Handy–Bessis bounds for the well x⁸ + 0.5x⁶ + 8x

A particle on the whole line has H = ½p² + V, with V = x⁸ + 0.5x⁶ + 8x and ħ = m = 1. Bound the lowest level, E₀.

Bounds, including derived ones, are rounded outwards (lower ones down, upper ones up). Widths come from the printed numbers.

The lowest state has no node, so μₜ = ∫xᵗψ dx are the moments of a positive measure. For a test function h, (H − E)h = R with
  R = −0.5h″ + (x⁸ + 0.5x⁶ + 8x − E)h.
At E = E₀, ∫Rψ dx = 0. Taking h = xᵗ gives
  μₜ₊₈ + 0.5μₜ₊₆ + 8μₜ₊₁ − Eμₜ − 0.5t(t − 1)μₜ₋₂ = 0
With μ₀ = 1, in terms of E, μ₁, μ₂, μ₃, μ₄, μ₆ and μ₇,
  μ₈ = E − 8μ₁ − 0.5μ₆
  μ₉ = Eμ₁ − 8μ₂ − 0.5μ₇
  μ₁₀ = 1 − 0.5E + 4μ₁ + Eμ₂ − 8μ₃ + 0.25μ₆
  μ₁₁ = 3μ₁ − 0.5Eμ₁ + 4μ₂ + Eμ₃ − 8μ₄ + 0.25μ₇

Their Hankel matrix must be positive. For instance,
  μ₆μ₈ − μ₇² = Eμ₆ − 8μ₁μ₆ − 0.5μ₆² − μ₇² ≥ 0
Where that fails, some h has R > 0, which the integral above forbids at E₀. At E = −5.5,
  h = x⁴ + 3x³ + x² − 1.5x + 1.3
  h″ = 12x² + 18x + 2
  R = x¹² + 3x¹¹ + 1.5x¹⁰ + 1.8x⁸ − 0.75x⁷ + 0.65x⁶ + 8x⁵ + 29.5x⁴ + 24.5x³ − 12.5x² − 6.85x + 6.15
R is positive, with minimum 0.13 at x ≈ −0.963. As h > 0 too, the local energy E + R/h exceeds E, and E₀ > −5.5 (Barta).
At E = −2.7,
  h = x⁸ + 2x⁷ − 3x⁶ − 5x⁵ + 5x⁴ + 3x³ − 3x² + 2.34x − 0.37
  h″ = 56x⁶ + 84x⁵ − 90x⁴ − 100x³ + 60x² + 18x − 6
  R = x¹⁶ + 2x¹⁵ − 2.5x¹⁴ − 4x¹³ + 3.5x¹² + 0.5x¹¹ − 0.5x¹⁰ + 11.84x⁹ + 16.83x⁸ − 17.43x⁷ − 76.285x⁶ − 15.5x⁵ + 82.5x⁴ + 34.1x³ − 19.38x² − 5.642x + 2.001
R is positive, with minimum 0.029 at x ≈ −0.621. Here h changes sign at x ≈ −1.58 and 0.195. Kept only where h < 0, so that hR < 0, the test function is a trial state of energy below E, so E₀ < −2.7.
The table has the best bounds found as more moments are used, each with an exactly checked h. Diagonalization guides the search for E. The interval's width is relative to the first excitation energy, E₁ − E₀ ≈ 5.16.

moments up to | matrix size | E₀ | width | seconds
x⁸ | 5 | ≥ −6.6 | — | 0.02
x¹⁰ | 6 | ≥ −6.6 | — | 0.02
x¹² | 7 | ≥ −4.9 | — | 0.03
x¹⁴ | 8 | [−3.9, −0.2] | 0.72 | 0.04
x¹⁶ | 9 | [−3.9, −2.83] | 0.21 | 0.04
x²⁰ | 11 | [−3.263, −3.05] | 0.041 | 0.06
x²⁴ | 13 | [−3.237, −3.202] | 0.0068 | 0.1
x²⁸ | 15 | [−3.2155, −3.2096] | 0.0011 | 0.1
x³² | 17 | [−3.21344, −3.2125] | 1.8×10⁻⁴ | 0.2
x⁴⁰ | 21 | [−3.213039, −3.213016] | 4.5×10⁻⁶ | 0.4

Any positive factor may multiply both the measure and the test function, which changes the recursion. With moments up to x²⁰, and factors scaled to the diagonalized state's size:

factor | E₀ | width
exp(−0.16x²) | [−3.263, −3.07] | 0.037
exp(−0.4x²) | [−3.28, −3.11] | 0.033
exp(−x²) | [−3.32, −3.180] | 0.027
exp(−0.1x⁴) | [−3.242, −3.15] | 0.018
exp(−0.2x⁴) | [−3.237, −3.196] | 0.0079
exp(−0.5x⁴) | [−3.2155, −3.2116] | 7.6×10⁻⁴

With the factor exp(−0.5x⁴),
  R = −0.5h″ + 2x³h′ + (x⁸ − 1.5x⁶ + 3x² + 8x − E)h
  μₜ₊₈ − 1.5μₜ₊₆ + (2t + 3)μₜ₊₂ + 8μₜ₊₁ − Eμₜ − 0.5t(t − 1)μₜ₋₂ = 0
At E = −3.3,
  h = x⁸ + 3x⁷ + 2x⁶ − x⁵ − 10x⁴ + 24x² − 21x + 7.7
  h′ = 8x⁷ + 21x⁶ + 12x⁵ − 5x⁴ − 40x³ + 48x − 21
  h″ = 56x⁶ + 126x⁵ + 60x⁴ − 20x³ − 120x² + 48
  R = x¹⁶ + 3x¹⁵ + 0.5x¹⁴ − 5.5x¹³ − 13x¹² + 1.5x¹¹ + 58x¹⁰ + 38x⁹ + 29x⁸ + 44.4x⁷ − 150.95x⁶ − 146.3x⁵ + 105x⁴ + 97x³ − 5.7x² − 7.7x + 1.41
R is positive, with minimum 0.099 at x ≈ −1.08. Also h > 0, so E₀ > −3.3.
At E = −3.1,
  h = x⁶ + 50x⁴ + 10x³ − 100x² + 99x − 30
  h′ = 6x⁵ + 200x³ + 30x² − 200x + 99
  h″ = 30x⁴ + 600x² + 60x − 200
  R = x¹⁴ + 48.5x¹² + 10x¹¹ − 175x¹⁰ + 84x⁹ + 135x⁸ − 140.5x⁷ + 598.1x⁶ + 490x⁵ − 480x⁴ − 274x³ + 92x² + 36.9x + 7
R is positive, with minimum 0.72 at x ≈ −0.817. Here h changes sign at x ≈ −1.84 and 0.535, so E₀ < −3.1.

moments up to | E₀ with this factor | width | seconds
x⁸ | ≥ −5.7 | — | 0.02
x¹⁰ | [−3.9, 5.8] | 1.9 | 0.03
x¹² | [−3.59, −3.10] | 0.095 | 0.03
x¹⁴ | [−3.32, −3.14] | 0.035 | 0.03
x¹⁶ | [−3.28, −3.176] | 0.020 | 0.04
x²⁰ | [−3.2155, −3.2116] | 7.6×10⁻⁴ | 0.07
x²⁴ | [−3.21345, −3.21292] | 1.0×10⁻⁴ | 0.1
x²⁸ | [−3.213041, −3.213018] | 4.5×10⁻⁶ | 0.2
x³² | [−3.2130349, −3.2130324] | 4.8×10⁻⁷ | 0.2
x⁴⁰ | [−3.21303305, −3.21303303] | 3.9×10⁻⁹ | 0.4

Let E* be the lowest level for V = x⁸ + 0.5x⁶ + 4x. With test functions exp(−0.5x⁴) h,
  R = −0.5h″ + 2x³h′ + (x⁸ − 1.5x⁶ + 3x² + 4x − E)h
  μₜ₊₈ − 1.5μₜ₊₆ + (2t + 3)μₜ₊₂ + 4μₜ₊₁ − Eμₜ − 0.5t(t − 1)μₜ₋₂ = 0
  μ₈ = E − 4μ₁ − 3μ₂ + 1.5μ₆
  μ₉ = Eμ₁ − 4μ₂ − 5μ₃ + 1.5μ₇
  μ₁₀ = 1 + 1.5E − 6μ₁ − 4.5μ₂ + Eμ₂ − 4μ₃ − 7μ₄ + 2.25μ₆
At E = −0.8,
  h = x⁴ + 4x³ + x² − 8x + 6.4
  h′ = 4x³ + 12x² + 2x − 8
  h″ = 12x² + 24x + 2
  R = x¹² + 4x¹¹ − 0.5x¹⁰ − 14x⁹ + 4.9x⁸ + 12x⁷ + 1.4x⁶ + 40x⁵ + 23.8x⁴ − 32.8x³ − 18x² + 7.2x + 4.12
R is positive, with minimum 0.27 at x ≈ −0.965. Also h > 0, so E* > −0.8.
At E = −0.4,
  h = x⁶ + 3x⁵ + 2x⁴ − 10x³ − 4.3x² + 19.7x − 10.3
  h′ = 6x⁵ + 15x⁴ + 8x³ − 30x² − 8.6x + 19.7
  h″ = 30x⁴ + 60x³ + 24x² − 60x − 8.6
  R = x¹⁴ + 3x¹³ + 0.5x¹² − 14.5x¹¹ − 7.3x¹⁰ + 34.7x⁹ + 11.15x⁸ + 13.45x⁷ + 49.85x⁶ − 80.8x⁵ − 84.3x⁴ + 47.3x³ + 34.18x² − 3.32x + 0.18
R is positive, with minimum 0.10 at x ≈ 0.0449. Here h changes sign at x ≈ −1.84 and 0.858, so E* < −0.4.
Moments up to x⁴⁰ put E* in [−0.55236500, −0.55236498], and E* − E₀ in [2.66066803, 2.66066807].